The one-dimensional soft-Coulomb model of [He–H–H–H–H]³⁺

Three electrons on a continuous line repel by w(r) = 1/√(r² + 1), in atomic units. Fixed nuclei of charges 2, 1, 1, 1 and 1 at x = −5, −2.5, 0, 2.5 and 5 attract each with v(x) = −2/√((x + 5)² + 1) − 1/√((x + 2.5)² + 1) − 1/√(x² + 1) − 1/√((x − 2.5)² + 1) − 1/√((x − 5)² + 1). E is the lowest quartet, and E′ the second quartet. Nuclear repulsion is not included.

Bounds, including those on v and orbital energies, are rounded outwards (lower ones down, upper ones up). Gaps come from the printed numbers.

Cutting the line at ±13 with Neumann conditions can only lower E, and v ≥ −0.540 outside. With one, two or three electrons out there, their repulsion dropped and the rest bounded as below, the energy is at least −4.306 − 0.540 = −4.846, −2.402 − 2 × 0.540 = −3.482 or −3 × 0.540 = −1.620. So a lower bound for |x| < 13 holds on the whole line, up to −4.846.

At the nuclei, v(−5) = −2 − 1/√7.25 − 1/√26 − 1/√57.25 − 1/√101 = −2.799, v(−2.5) = −2/√7.25 − 1 − 1/√7.25 − 1/√26 − 1/√57.25 = −2.442, v(0) = −2/√26 − 1/√7.25 − 1 − 1/√7.25 − 1/√26 = −2.331, v(2.5) = −2/√57.25 − 1/√26 − 1/√7.25 − 1 − 1/√7.25 = −2.203 and v(5) = −2/√101 − 1/√57.25 − 1/√26 − 1/√7.25 − 1 = −1.899. Inside the cuts, orbitals 1 to 6 have energies of at least −2.402, −2.149, −1.969, −1.765, −1.517, −1.311. Dropping w gives E ≥ −2.402 − 2.149 − 1.969 = −6.520.

A preliminary trial state gives E ≤ −5.75. Bazley's inequality w ≥ P[P(w + c)⁻¹P]⁻¹P − c holds for any projection P and shift c > 0. If P keeps the orbital products with energy under the cutoff −5.75 + 3c, all others stay at or above −5.75, and a finite matrix gives the bound. Projected singly, the pairs in the orbitals (1,2,3), even or odd under exchange, would trade means for harmonic means:
pair | number | ⟨w⟩ | 1/⟨1/(w + 0.02)⟩ − 0.02
(1,2) odd | 1 | 0.363 − 0.073 ≈ 0.290 | 0.246
(1,3) odd | 1 | 0.330 − 0.056 ≈ 0.274 | 0.209
(2,3) odd | 1 | 0.405 − 0.120 ≈ 0.285 | 0.229
First order is about −6.520 + 0.290 + 0.274 + 0.285 ≈ −5.671. The cutoff −5.69 keeps seven quartets and gives −5.771. The best trial state's main configurations in the first eight orbitals have these uncertified weights.
orbitals | energy | in that matrix's lowest state | in the best trial state
(1,2,3) | −2.402 − 2.149 − 1.969 = −6.520 | 0.7938 | 0.7677
(1,2,4) | −2.402 − 2.149 − 1.765 = −6.316 | 0.1677 | 0.1796
(1,2,5) | −2.402 − 2.149 − 1.517 = −6.068 | 0.0208 | 0.0236
(2,3,4) | −2.149 − 1.969 − 1.765 = −5.883 | 0.0091 | 0.0117
(1,3,4) | −2.402 − 1.969 − 1.765 = −6.136 | 0.0083 | 0.0093
(1,4,5) | −2.402 − 1.765 − 1.517 = −5.684 | left out | 0.0016
(2,3,6) | −2.149 − 1.969 − 1.311 = −5.429 | left out | 0.0013
all others | – | 0.0003 | 0.0052

Rayleigh–Ritz with walls at ±13 gives upper bounds, and gaps are relative to w's effect, 0.764.
c | cutoff | Neumann states | lower | upper | gap | time
0.02 | −5.69 | 7 | −5.771 | −5.746 | 3.3% | 0.11 s
0.2 | −5.15 | 24 | −5.7587 | −5.7543 | 0.58% | 0.11 s
0.5 | −4.25 | 85 | −5.75672 | −5.75579 | 0.12% | 0.12 s
1 | −2.75 | 344 | −5.75620 | −5.75601 | 0.025% | 0.17 s
2 | 0.25 | 1385 | −5.756085 | −5.756061 | 0.0031% | 1.9 s
So −5.756085 ≤ E ≤ −5.756061. The trial state has ⟨Σw⟩ ≈ 0.695 and largest natural occupations 0.999, 0.996, 0.995, 0.005, with 0.93, 0.61, 0.53, 0.64 and 0.29 electrons nearest to x = −5, −2.5, 0, 2.5 and 5.

The same method encloses the other state.
state | bound without w (inside the cuts) | main orbitals and weight | lower | upper | minus E
second quartet | −6.316 | (1,2,4), 50% | −5.532501 | −5.532468 | [0.223560, 0.223617]

Moving the five nuclei gives:
spacings | nuclear repulsion | that plus E | E′ − E
1.5, 1.5, 1.5, 1.5 | 5w(1.5) + 4w(3) + 3w(4.5) + 2w(6) = 5.0180 | [−1.97966, −1.97941] | [0.40602, 0.40654]
2, 2, 2, 2 | 5w(2) + 4w(4) + 3w(6) + 2w(8) = 3.9475 | [−2.35940, −2.35928] | [0.30081, 0.30139]
2.5, 2.5, 2.5, 2.5 | 5w(2.5) + 4w(5) + 3w(7.5) + 2w(10) = 3.2369165 | [−2.519169, −2.519144] | [0.223560, 0.223617]
3, 3, 3, 3 | 5w(3) + 4w(6) + 3w(9) + 2w(12) = 2.7361 | [−2.58574, −2.58562] | [0.17011, 0.17039]
4, 4, 4, 4 | 5w(4) + 4w(8) + 3w(12) + 2w(16) = 2.0827 | [−2.62351, −2.62341] | [0.10816, 0.10837]
The total falls at each step outwards.